Casimir inequalities for the spin-(5/2, ½) Heisenberg comb

Each cell n ∈ ℤ has spins aₙ and bₙ of lengths 5/2 and ½ (ħ = 1), and

H = Σₙ [4 aₙ·aₙ₊₁ + aₙ·bₙ].

Bound the ground-state energy per cell, e, in exact rationals by adding angular momenta.

Bounds and percentage ranges are rounded outwards (lower ends down, upper ends up), but a fraction's decimal after ≈ is rounded to the nearest. The gap and percentages come from the printed bounds.

Averaged over n, let x = ⟨aₙ·aₙ₊₁⟩ and y = ⟨aₙ·bₙ⟩, so that e = 4x + y. A block here is two groups of spins, with one coupling inside each and one between them. The pairs in a group of total length A add up to [A(A + 1) − Σs(s + 1)]/2, and groups of lengths A ≥ B have a scalar product in [−B(A + 1), AB]. A block's lowest level is a linear inequality on the means, and a linear program combines these.

Single bonds give x ≥ −35/4 and y ≥ −7/4, so e ≥ −35 − 7/4 = −147/4 = −36.75.

Blocks of three spins:
- a₂·(a₁ + a₃) ≥ −5/2×(5 + 1), so x ≥ −15/2 (the last optimum had −35/4).
Then e = 4x + y ≥ −30 − 7/4 = −127/4 = −31.75. An optimal point is x = −15/2, y = −7/4.

Blocks of four spins:
- a₂·(a₁ + b₂ + a₃) ≥ −5/2×(11/2 + 1), so 2x + y ≥ −65/4 (was −67/4).
Then e = 2x + (2x + y) ≥ −15 − 65/4 = −125/4 = −31.25. An optimal point is x = −15/2, y = −5/4. Such blocks of five or six gain nothing in x and y alone.

All two-group blocks of up to six among seven consecutive spins (ordered a₁, b₁, a₂, …), with 10 unknowns, stay at −125/4.

From above, take products of blocks in which two groups at full length are coupled to their least total spin. The projection theorem gives the moments, and a bond between blocks has their product. Periods of 1, 2, 3 and 4 cells were searched.
- Single spins, repeated every two cells: point a₁, b₂ up and b₁, a₂ down. Then x = −25/4 and y = −5/4, so e ≤ −105/4 = −26.25.
- Pairs: nothing lower was found.
- Up to five spins, repeated every four cells: couple a₂ + b₃ + a₄ (spin 11/2) with a₃ to total spin 3, pointing down, so that, for example, ⟨a₃·b₃⟩ = −65/44, ⟨a₂·a₃⟩ = −325/44, ⟨bᶻ₃⟩ = −39/88, ⟨aᶻ₂⟩ = −195/88 and ⟨aᶻ₃⟩ = 15/8; point a₁, b₂, b₄ up and b₁ down. Then x = (−2×975/176 − 2×325/44)/4 = −2275/352 and y = (−5/4 − 2×195/176 − 65/44)/4 = −435/352, so e ≤ −9535/352 ≈ −27.0881.

Numerically, locally translation-invariant density matrices on 7 spins certify e ≥ −30.848 (4 s for the best cluster tried), and a matrix-product state of bond dimension 32 certifies e ≤ −29.878 (2 s). The gap between the rational bounds −125/4 and −9535/352 is 4.16, about 14% of |e| ≈ 29.878. By the numerical bounds, the rational lower bound's own error is 9 to 33% of that gap.

The matrix-product state has x = −7.149 and y = −1.282 (uncertified). Its excess over −125/4, which includes its own error, is the sum of each inequality's slack times its multiplier:

inequality | slack | multiplier | product
x ≥ −15/2 | 0.351 | 2 | 0.702
2x + y ≥ −65/4 | 0.670 | 1 | 0.670

These products, from the rounded means, add up to 1.372.

With coupling J on the y bonds, e = 4x + Jy. The inequalities above give:

J | optimal x, y | e ≥
0 to 2 | −15/2, −5/4 | −30 − (5/4)J
2 to 16 | −29/4, −7/4 | −29 − (7/4)J